Thermal correlation of the spin-½ transverse-field Ising ferromagnet on the chain with third neighbours at T = 4

The infinite chain with third neighbours has a site at each integer. Sites that differ by 1 share a bond of type 1, and those that differ by 3 share a bond of type 2. Each site has Pauli matrices X, Y, Z, and H is the sum of −XᵢXⱼ over bonds of type 1, −(1/2) XᵢXⱼ over bonds of type 2 and −4 Zᵢ over sites. Bound ⟨X₁X₂⟩, where spin 1 is on the site at 0 and spin 2 is on the site at 1, in any equilibrium state at temperature T = 4 that has all of H's symmetries.

Bounds are rounded outwards (lower ones down, upper ones up), unless marked "about". Gaps come from the printed numbers.

In equilibrium no local operator a can lower the free energy, which gives the energy–entropy balance ⟨a†[H,a]⟩/T ≥ ⟨a†a⟩ ln(⟨a†a⟩/⟨aa†⟩). The right side is convex, and so at least its tangent (1 + t)⟨a†a⟩ − c⟨aa†⟩ whenever c ≥ eᵗ.

Let spins 3, 4, 5, 6, 7 and 8 be those at positions −1, 3, −3, 2, 4 and −2. Then [H, X₁] = −8iY₁ and [H, Z₁] = 2iY₁X₂ + 2iY₁X₃ + iY₁X₄ + iY₁X₅, and so on. Symmetry, with complex conjugation, reduces the averages needed below to m₁ = ⟨X₁X₂⟩, m₂ = ⟨Y₁Y₂⟩, m₃ = ⟨X₁X₄⟩, m₄ = ⟨Z₁X₂X₃⟩, m₅ = ⟨Z₁X₂X₅⟩, m₆ = ⟨Z₁X₂X₄⟩, m₇ = ⟨Z₁Z₂⟩, m₈ = ⟨X₂X₃⟩, m₉ = ⟨X₂X₅⟩ and m₁₀ = ⟨Z₁⟩. Each inequality is scaled to whole numbers.

For a lower bound:
a = Z₂ − X₁X₂ − Y₁Y₂ + Z₁ has ⟨a†a⟩ = 4, ⟨aa†⟩ = 4 and ⟨a†[H,a]⟩ = 12m₁ − 4m₂ + 8m₃ + 8m₄ + 4m₅ + 4m₆, and with t = 0, c = 1 gives 3m₁ − m₂ + 2m₃ + 2m₄ + m₅ + m₆ ≥ 0.
a = Z₂ − iX₁Y₂ + iY₁X₂ − Z₁ has ⟨a†a⟩ = 4 − 4m₁ − 4m₂ − 4m₇, ⟨aa†⟩ = 4 + 4m₁ + 4m₂ − 4m₇ and ⟨a†[H,a]⟩ = −8 + 16m₁ + 8m₂ + 8m₃ + 8m₇ − 12m₈ − 4m₉, and with t = 1/2, c = 5/3 gives −4 + 50m₁ + 44m₂ + 6m₃ + 4m₇ − 9m₈ − 3m₉ ≥ 0.
a = X₂ + iY₂ + X₁ + iY₁ has ⟨a†a⟩ = 4 + 2m₁ + 2m₂ − 4m₁₀, ⟨aa†⟩ = 4 + 2m₁ + 2m₂ + 4m₁₀ and ⟨a†[H,a]⟩ = −32 − 8m₁ − 16m₂ + 4m₃ + 4m₄ + 2m₅ + 2m₆ − 4m₇ + 36m₁₀, and with t = −2, c = 1/7 gives −48 + 4m₁ − 24m₂ + 14m₃ + 14m₄ + 7m₅ + 7m₆ − 14m₇ + 78m₁₀ ≥ 0.
The positive operator (1 + X₂X₄)(1 − X₁X₄) gives 1 − m₁ − m₃ + m₈ ≥ 0.
Stationarity, ⟨[H, X₁Y₂]⟩ = 0, gives 8m₁ − 8m₂ − 2m₄ − m₅ − m₆ − 2m₁₀ = 0.
Added with weights 30, 8, 1, 71, 37, these make −9 + 719m₁ + 2m₂ + 51m₃ + 18m₇ − m₈ − 24m₉ + 4m₁₀ ≥ 0. As no m exceeds 1 in size, m₁ ≥ −91/719, about −0.127.

For an upper bound:
a = X₂ + iY₂ + Z₁X₂ + iZ₁Y₂ has ⟨a†a⟩ = 4 − 4m₇, ⟨aa†⟩ = 4 + 4m₇ + 8m₁₀ and ⟨a†[H,a]⟩ = −32 + 12m₁ + 4m₂ + 8m₃ + 32m₇, and with t = −1, c = 3/8 gives −13 + 6m₁ + 2m₂ + 4m₃ + 19m₇ + 6m₁₀ ≥ 0.
a = Z₂ + iX₁Y₂ − iY₁X₂ − Z₁ has ⟨a†a⟩ = 4 + 4m₁ + 4m₂ − 4m₇, ⟨aa†⟩ = 4 − 4m₁ − 4m₂ − 4m₇ and ⟨a†[H,a]⟩ = 8 + 16m₁ + 8m₂ + 8m₃ − 8m₇ + 12m₈ + 4m₉, and with t = 3/2, c = 9/2 gives 10 − 24m₁ − 26m₂ + 2m₃ − 10m₇ + 3m₈ + m₉ ≥ 0.
a = X₂ − iY₂ − Z₁X₂ + iZ₁Y₂ has ⟨a†a⟩ = 4 − 4m₇, ⟨aa†⟩ = 4 + 4m₇ − 8m₁₀ and ⟨a†[H,a]⟩ = 32 + 12m₁ + 4m₂ + 8m₃ − 32m₇, and with t = 2, c = 15/2 gives 26 + 3m₁ + m₂ + 2m₃ + 34m₇ − 60m₁₀ ≥ 0.
Stationarity, ⟨[H, X₁Y₂]⟩ = 0, gives −8m₁ + 8m₂ + 2m₄ + m₅ + m₆ + 2m₁₀ = 0.
Added with weights 7, 23, 3, 72, these make 217 − 1077m₁ − 5m₂ + 80m₃ + 144m₄ + 72m₅ + 72m₆ + 5m₇ + 69m₈ + 23m₉ + 6m₁₀ ≥ 0. As no m exceeds 1 in size, m₁ ≤ 231/359, about 0.643.

Imposing this for every a on k connected sites, at 12 equally spaced t up to ±2.2, with stationarity and positive density matrices on k + 1 sites, is a semidefinite program. Gaps are relative to a 14-site cluster's uncertified 0.16.
k | shapes of k sites | unknown averages | m₁ ≥ | m₁ ≤ | gap | time
1 | 1 | 7 | −0.333 | 0.890 | 764% | 0.1 s
2 | 2 | 40 | 0.066 | 0.291 | 141% | 0.3 s
3 | 4 | 298 | 0.116 | 0.224 | 68% | 8 s

At k = 3, the range is [−0.682, 0.682] without the balance inequalities, [0.110, 0.337] with only the negative t, [0.098, 0.241] with only the positive t, and [0.114, 0.240] with four t up to ±1.8. Leaving out stationarity gives [0.064, 0.301]. At other temperatures, with the t spaced to suit, it is [0.054, 0.068] at T = 16, [0.091, 0.137] at T = 8, [0.114, 0.239] at T = 2 and [0.118, 0.195] at T = 1.